Sum-rule bounds on the polarizability of HSF

HSF lies in the yz plane, with z pointing from S to F and H on the +y side. It has S–H = 1.36 Å, S–F = 1.65 Å and ∠HSF = 96°. Ĥ is the Coulomb Hamiltonian of 8 electrons (18 more are frozen) in 8 orbitals: 2a″² 9a′² 10a′² 3a″² of Hartree–Fock (RHF) in aug-cc-pVDZ, and the 4 virtual combinations spanning their coupled response to an electric field along z. Its rounded integrals define a finite-basis problem, not the continuum one. Energies are in Eh, with totals counted from E(RHF) = −497.524 Eh. The Fock levels are 2a″ −0.688 (91% on F), 9a′ −0.667 (74% on F), 10a′ −0.524 (60% on S), 3a″ −0.399 (91% on S), v₁ 0.132, v₂ 0.377, v₃ 0.383 and v₄ 0.675. Percentages are uncertified weights of orbitals on atoms and, below, of vectors in excitations i → a of the RHF determinant (only the largest are listed).

ψ is the lowest of 900 ¹A′ states (in Cs). An excited state n, at ω above it, has strength s = |⟨n|Z|ψ⟩|², where Z sums the electrons' coordinates. Bound α_zz = 2Σs/ω in atomic units, from the sums m_k = Σsωᵏ, which are expectation values in ψ, and a sharp floor under ω. Bounds are rounded outwards. Widths are taken from the printed bounds; other table entries, intermediate steps and diagnostics use unrounded values.

Z takes ψ into 899 excited ¹A′ states, as 33% 9a′ → v₁, 25% 3a″ → v₂ and 18% 10a′ → v₃. The lowest (92% 10a′ → v₁) has ω ≥ Δ = 0.351. Both ψ and Δ come from an untimed diagonalization, and are then verified. The sums are m₀ = 5.99118, m₁ = 3.62971, m₂ = 2.29851 and m₃ = 1.55243. Putting every ω at Δ gives Unsöld's α_zz ≤ 2m₀/Δ = 11.982/0.351 ≈ 34.2. The mean is a₁ = m₁/m₀ = 0.60584, so by convexity α_zz ≥ 11.982/0.60584 ≈ 19.7. With the variance b₁² = m₂/m₀ − a₁² ≈ 0.01660, the worst case is a 2×2 matrix with elements a₁, b₁ and a* that has one level at Δ. That needs a* = 0.351 + 0.01660/(0.60584 − 0.351) ≈ 0.416, so α_zz ≤ 11.982/(0.60584 − 0.01660/0.4162) ≈ 21.2. From m₃ the true element is a₂ ≈ 1.002, and 11.982/(0.60584 − 0.01660/1.002) ≈ 20.33 is a lower bound again. In general the sums through m_2k fix k Lanczos steps, and α_zz = 2m₀/(a₁ − b₁²/(a₂ − b₂²/…)). As the derivatives of 1/ω alternate in sign, this is too low when cut off after a_k (Gauss), and too high when closed by the a* that puts a pole at Δ (Radau):
k | a_k | b_k | a* | α_zz ≥ | ≤ | width/middle
1 | 0.6058 | 0.1289 | 0.4162 | 19.7 | 21.2 | 7.3%
2 | 1.002 | 0.5307 | 0.8321 | 20.33 | 20.64 | 1.5%
3 | 1.635 | 0.6820 | 0.9301 | 20.453 | 20.525 | 0.35%
4 | 2.188 | 1.042 | 1.214 | 20.476 | 20.498 | 0.11%
5 | 2.683 | 1.336 | 1.565 | 20.4825 | 20.4902 | 0.038%
6 | 3.065 | 1.394 | 1.647 | 20.4850 | 20.4878 | 0.014%

The 6 steps take 4 ms. At k = 2, Gauss puts the rounded strengths 5.506 at 0.568 and 0.485 at 1.040, and Radau 0.619 at 0.351, 5.294 at 0.623 and 0.078 at 1.465. The uncertified spectrum's main lines are 0.803 at 0.477 (74% 9a′ → v₁), 2.12 at 0.530 (73% 3a″ → v₂) and 2.36 at 0.662 (89% 10a′ → v₃). Radau's pole at Δ gives 17% of its bound, but the real level only 2.1% of α_zz. The upper side has 49% of the unrounded slack. The oscillator strengths sum to 2m₁ = 7.26, against 8 active electrons.

For comparison, coupled Hartree–Fock with all electrons and all of aug-cc-pVDZ gives α_zz = 23.9 (uncertified). At a frequency ν < 0.351, 2/ω becomes 1/(ω − ν) + 1/(ω + ν). At k = 6, the ν² coefficient of α_zz lies in [65.48, 65.78], and α_zz(ν) in:
ν | k = 1 | k = 2 | k = 6
0.11 | [20.4, 22.4] | [21.10, 21.57] | [21.3130, 21.3209]
0.21 | [22.4, 26.6] | [23.4, 24.8] | [23.917, 23.971]
0.32 | [27.4, 59.6] | [29.4, 44.2] | [31.2, 33.2]

Changing S–F from 1.65 Å, with new orbitals:
S–F | Δ | m₀ | a₁ | b₁ | α_zz at k = 1 | at k = 6
1.90 Å | 0.278 | 6.461 | 0.4982 | 0.173 | [25.9, 30.4] | [28.341, 28.354]
2.20 Å | 0.159 | 6.340 | 0.3418 | 0.162 | [37.0, 49.7] | [42.44, 42.56]
2.60 Å | 0.064 | 5.916 | 0.2437 | 0.159 | [48.5, 98.3] | [60.88, 61.14]

So α_zz rises at each step from 1.65 Å to 2.60 Å.